Young-diagram inequalities for an SU(4) strip with four sites, two triangles and one pentagon per cell

For each n ∈ ℤ, the sites aₙ, bₙ, cₙ and dₙ have four states (colours), P swaps two sites, and

H = Σₙ [2 [P(aₙ, bₙ) + P(bₙ, cₙ)] + P(aₙ, dₙ) + P(dₙ, cₙ₊₁) + P(bₙ, dₙ) + P(dₙ, bₙ₊₁) + P(cₙ, aₙ₊₁)].

Bound the ground-state energy per cell, e, in exact rationals.

Bounds are rounded outwards (lower ones down, upper ones up), but values after ≈ are rounded to the nearest. The gap and percentages come from the printed bounds.

Averaged over n, let x = ⟨P(aₙ, bₙ) + P(bₙ, cₙ)⟩/2, y = ⟨P(aₙ, dₙ) + P(dₙ, cₙ₊₁)⟩/2, z = ⟨P(bₙ, dₙ) + P(dₙ, bₙ₊₁)⟩/2 and u = ⟨P(cₙ, aₙ₊₁)⟩, so that e = 4x + 2y + 2z + u. A block here is two groups of sites, with one coupling inside each and one between them. The sum P(A) of all swaps in a group equals Σ(column − row) over the boxes of its Young diagram, which has at most four rows and is written by row lengths. The swaps across are P(A; B) = P(A ∪ B) − P(A) − P(B), and α⊗β → γ gives the diagrams of A, B and A ∪ B. A block's lowest level, averaged over its images under the lattice's symmetries, is a linear inequality on the means, and a linear program combines these.

Single bonds give x ≥ −1, y ≥ −1, z ≥ −1 and u ≥ −1, so e ≥ −4 − 2 − 2 − 1 = −9. Such blocks of three or four gain nothing in x, y, z and u alone.

Blocks of up to five sites:
- 2P(b₁, d₁; a₁) − P(b₁, d₁) is least for [11]⊗[1] → [111], at 2(−3 + 1) − (−1) = −3, tied with [2]⊗[1] → [21], so 2x + 2y − z ≥ −3.
- P(d₁, a₂, c₂, d₂; b₂) is least for [211]⊗[1] → [2111], at −5 + 2 = −3, so x + z ≥ −3/2 (the last optimum had −2).
- P(a₁, b₁, b₂, c₂; d₁) is least for [211]⊗[1] → [2111], at −5 + 2 = −3, so y + z ≥ −3/2 (was −2).
Then e = (4/5)(2x + 2y − z) + (12/5)(x + z) + (2/5)(y + z) + u ≥ −12/5 − 18/5 − 3/5 − 1 = −38/5 = −7.6. An optimal point is x = −9/10, y = −9/10, z = −3/5, u = −1. Such blocks of six gain nothing in x, y, z and u alone.

Bring in the uncoupled p = ⟨P(bₙ, aₙ₊₁) + P(cₙ, bₙ₊₁)⟩/2, which must cancel in the end:
- P(c₁, d₁, a₂, c₂, d₂; b₂) is least for [221]⊗[1] → [2211], at −5 + 2 = −3, tied with [311]⊗[1] → [3111], so 2x + 2z + p ≥ −3.
- 2P(b₁, a₂; c₁) − P(b₁, a₂) is least for [11]⊗[1] → [111], at 2(−3 + 1) − (−1) = −3, tied with [2]⊗[1] → [21], so 2x + 2u − p ≥ −3.
Then e = (3/5)(2x + 2y − z) + (4/5)(x + z) + (1/2)(2x + 2z + p) + (1/2)(2x + 2u − p) + (4/5)(y + z) ≥ −9/5 − 6/5 − 3/2 − 3/2 − 6/5 = −36/5 = −7.2. An optimal point is x = −9/10, y = −9/10, z = −3/5, u = −3/5, p = 0.

Bring in the uncoupled q = ⟨P(cₙ, dₙ) + P(dₙ, aₙ₊₁)⟩/2 and r = ⟨P(aₙ, cₙ)⟩, which must cancel in the end:
- P(a₁, b₁, a₂, b₂; c₁, d₁) is least for [211]⊗[2] → [2211], at −5 + 2 − 1 = −4, tied with [22]⊗[11] → [2211], [22]⊗[2] → [222] and [31]⊗[11] → [3111], so x + y + 2z + u + p + q + r ≥ −4.
- 2P(a₁, b₁, a₂; c₁, d₁) − P(c₁, d₁) is least for [111]⊗[2] → [2111], at 2(−5 + 3 − 1) − 1 = −7, tied with [21]⊗[11] → [2111] and [21]⊗[2] → [221], so 2x + 2y + 2z + 2u + q + 2r ≥ −7.
- 2P(c₁, d₁; b₁) − P(c₁, d₁) is least for [11]⊗[1] → [111], at 2(−3 + 1) − (−1) = −3, tied with [2]⊗[1] → [21], so 2x + 2z − q ≥ −3.
- 2P(a₁, c₁; b₁) − P(a₁, c₁) is least for [11]⊗[1] → [111], at 2(−3 + 1) − (−1) = −3, tied with [2]⊗[1] → [21], so 4x − r ≥ −3.
Then e = (1/3)(2x + 2y − z) + (8/27)(x + y + 2z + u + p + q + r) + (1/18)(2x + 2y + 2z + 2u + q + 2r) + (19/54)(2x + 2z − q) + (8/27)(2x + 2u − p) + (11/27)(4x − r) + (25/27)(y + z) ≥ −1 − 32/27 − 7/18 − 19/18 − 8/9 − 11/9 − 25/18 = −385/54 ≈ −7.1296. An optimal point is x = −8/9, y = −49/54, z = −16/27, u = −31/54, p = 2/27, q = 1/27, r = −5/9.

All two-group blocks of up to six among seven consecutive sites (ordered a₁, b₁, c₁, d₁, a₂, …), with 15 unknowns, give e ≥ −7.0187 from 11 inequalities, a separate certificate that is not printed. The uncoupled p, q and r were picked with hindsight, by trying subsets of the means in this program's certificate.

From above, take products of antisymmetrized blocks. A swap is −1 inside one, and between blocks its mean is the chance of equal colours. Periods of 1, 2 and 3 cells were searched.
- Single sites, repeated every cell: give colour 1 to a₁, colour 2 to b₁, colour 3 to c₁ and colour 4 to d₁. Then x = 0, y = 0, z = 0 and u = 0, so e ≤ 0.
- Pairs, repeated every cell: antisymmetrize a₁b₁ in colours {1, 2} and d₁c₂ in colours {3, 4}. Then x = (−1 + 0)/2 = −1/2, y = (0 − 1)/2 = −1/2, z = 0 and u = 0, so e ≤ −3.
- Up to four sites, repeated every cell: antisymmetrize a₁b₁c₁d₁ in a singlet. Then x = −1, y = (−1 + 1/4)/2 = −3/8, z = (−1 + 1/4)/2 = −3/8 and u = 1/4, so e ≤ −21/4 = −5.25.

Numerically, weighted clusters of 8 sites certify e ≥ −6.677 (0.9 s for the best cluster tried), and a matrix-product state of bond dimension 32 certifies e ≤ −5.964 (6 s). The gap between the rational bounds −7.0187 (from all two-group blocks) and −21/4 is 1.77, about 22% of the best upper bound's depth below the infinite-temperature energy of 2.25.

The matrix-product state has x = −0.891, y = −0.627, z = −0.461, u = −0.226, p = 0.191, q = 0.042 and r = −0.638 (uncertified).

With coupling J on the y, z and u bonds, e = 4x + 2Jy + 2Jz + Ju. Leaving out the uncoupled pairs, the inequalities above give:

J | optimal x, y, z, u | e ≥
0 to 4/5 | −1, −3/4, −1/2, −1 | −4 − (7/2)J
4/5 to 8 | −9/10, −9/10, −3/5, −1 | −18/5 − 4J